Contact forces on a line: energy bounds for ABCD with masses 3 : 1 : 1 : 1

Particles on a continuous line, at zero total momentum, have H = Σpᵢ²/2mᵢ − Σgᵢⱼ δ(xᵢ − xⱼ), with ħ = 1, masses m_A = 3, m_B = 1, m_C = 1 and m_D = 1, and couplings g_AB = 1, g_AC = 0, g_AD = 3, g_BC = 2, g_BD = 1 and g_CD = 2. Bound the bottom E of the spectrum of ABCD, and test its stability.

Bounds given as decimals are rounded outwards (lower ones down, upper ones up), and decimal values of ε down. Percentages come from the printed numbers.

Pairs. If the kinetic energy is shared out as Σaᵢⱼpᵢⱼ², with pᵢⱼ conjugate to xᵢ − xⱼ, each attractive pair contributes at least −g²/4a. With μ the reduced mass, the naive a = 1/(6μ) drops the pairs' overall motion, and Hall and Post's a = (mᵢ + mⱼ)/(2μΣm) does not. Their optimized version also mixes spectators' momenta into each pᵢⱼ (particles are numbered alphabetically). Percentages are gaps to the best upper bound, relative to its size.
The attractive pairs AB, AD, BC, BD and CD get a = (2/9, 2/9, 1/3, 1/3, 1/3) and E ≥ −9/8 − 81/8 − 3 − 3/4 − 3 = −18 (129%), or a = (4/9, 4/9, 1/3, 1/3, 1/3) and E ≥ −9/16 − 81/16 − 3 − 3/4 − 3 = −99/8 (57%). With p₁₂ = (p₁ − p₂)/2 + (5/49)p₃ + (31/98)p₄, p₁₄ = (p₁ − p₄)/2 + (7/50)p₂ + (3/50)p₃, p₂₃ = (p₂ − p₃)/2 + (3/124)p₁ − (1/124)p₄, p₂₄ = (p₂ − p₄)/2 − (3/14)p₁ − (1/16)p₃ and p₃₄ = (p₃ − p₄)/2 − (27/110)p₁ − (3/55)p₂, the shares can be a = (0.27798, 0.59415, 0.61967, 0.29341, 0.59473), rounded down, and E ≥ −8.834 (12%).

Orderings. Cut space into the orderings of the particles, and split each contact's g into shares y and y′ for the two orderings that meet there. In one ordering, give the particles numbers u that step up by y from left to right. Completing the squares |∂ᵢΨ + 2mᵢuᵢΨ|², with Σmu shifted to 0, absorbs those shares and leaves the energy ε = −2[Σmu² − (Σmu)²/Σm], so E ≥ min ε. One choice is y = g/2. Another is Barta's, 2mᵢuᵢ = −∂ᵢ ln ψ for ψ = exp(−Σκᵢⱼ|xᵢ − xⱼ|) with κ = μg, and then ε is ψ's local energy. Mirror images are counted together.
Here κ = 3/4 (AB), 0 (AC), 9/4 (AD), 1 (BC), 1/2 (BD) and 1 (CD).
ordering | ε for y = g/2 | 2mu from ψ | its ε
ABCD | −43/4 | −3, −3/4, 0, 15/4 | −141/16
ABDC | −77/12 | −3, −3/4, 7/4, 2 | −85/16
ACBD | −53/12 | −3, −2, 5/4, 15/4 | −181/16
ACDB | −53/12 | −3, −2, 11/4, 9/4 | −157/16
ADBC | −197/12 | −3, 3/4, 1/4, 2 | −61/16
ADCB | −91/4 | −3, 3/4, 0, 9/4 | −69/16
BACD | −29/12 | −9/4, −3/2, 0, 15/4 | −159/16
BADC | −161/12 | −9/4, −3/2, 7/4, 2 | −103/16
BCAD | −77/12 | −9/4, 0, −3/2, 15/4 | −159/16
BDAC | −101/12 | −9/4, −11/4, 3, 2 | −157/16
CABD | −7/4 | −2, −3, 5/4, 15/4 | −181/16
CBAD | −113/12 | −2, −1/4, −3/2, 15/4 | −151/16
Halving is limited by ADCB, where u = (0, 3/2, 5/2, 7/2) and E ≥ −2[83/4 − (15/2)²/6] = −91/4 (189%). Barta's choice is limited by ACBD, and gives E ≥ −181/16 (44%).

Best shares. Maximizing min ε, with y + y′ ≥ g at each contact, is a convex problem, whose solution is rounded here. The last column compares its multipliers with the orderings' probabilities in the best one-term trial state, each rounded so that they add up to 1.
ordering | y | ε | probability
ABCD | 0.18, 0.61, 1.46 | −7.982 | 0.052 / 0.047
ABDC | 0.3, 1.19, 0.54 | −7.998 | 0.063 / 0.075
ACBD | −0.42, 1.39, 1.02 | −8.005 | 0.048 / 0.039
ACDB | −0.4, 2.01, −0.02 | −7.948 | 0.067 / 0.060
ADBC | 1.27, −0.19, 1.06 | −7.998 | 0.083 / 0.111
ADCB | 1.2, −0.01, 0.94 | −7.976 | 0.083 / 0.107
BACD | 0.82, 0.13, 1.75 | −7.976 | 0.082 / 0.072
BADC | 0.7, 1.34, 0.25 | −7.970 | 0.112 / 0.114
BCAD | 1.08, −0.13, 1.8 | −7.999 | 0.115 / 0.106
BDAC | −0.12, 1.66, 0.4 | −7.962 | 0.108 / 0.095
CABD | 0.42, 0.89, 1.12 | −7.968 | 0.073 / 0.063
CBAD | 0.92, 0.11, 1.73 | −8.016 | 0.114 / 0.111
So E ≥ −8.016, and with six decimals in y, E ≥ −7.984 (1.6%, 0.1 s).

Upper bounds. The state exp(−Σ c × gap between neighbours) is continuous if each rate c depends only on the two groups that the gap separates, and an ordering then has weight Π1/c, as does its mirror image.
Barta's ψ has c = 3 (A|BCD), 9/4 (B|ACD), 2 (C|ABD), 15/4 (D|ABC), 15/4 (AB|CD), 5 (AC|BD) and 9/4 (AD|BC), and the weighted mean of its ε gives E ≤ −7.592. Rates (3.5, 2.3, 2.2, 3.5, 4, 4.8, 2.7) give −7.784, and a sum of six such terms gives −7.860 (11 s).

Result. The same method bounds the fragments, whose energies are the break-up thresholds. For the whole cluster, −7.984 ≤ E ≤ −7.860. The thresholds obey E(ACD) ≥ −4.757, E(ABD) ≥ −4.591, E(BC) + E(AD) ≥ −4.375 and E(BCD) ≥ −2.873, and the rest are no lower than the last, so ABCD is stable by at least 3.1.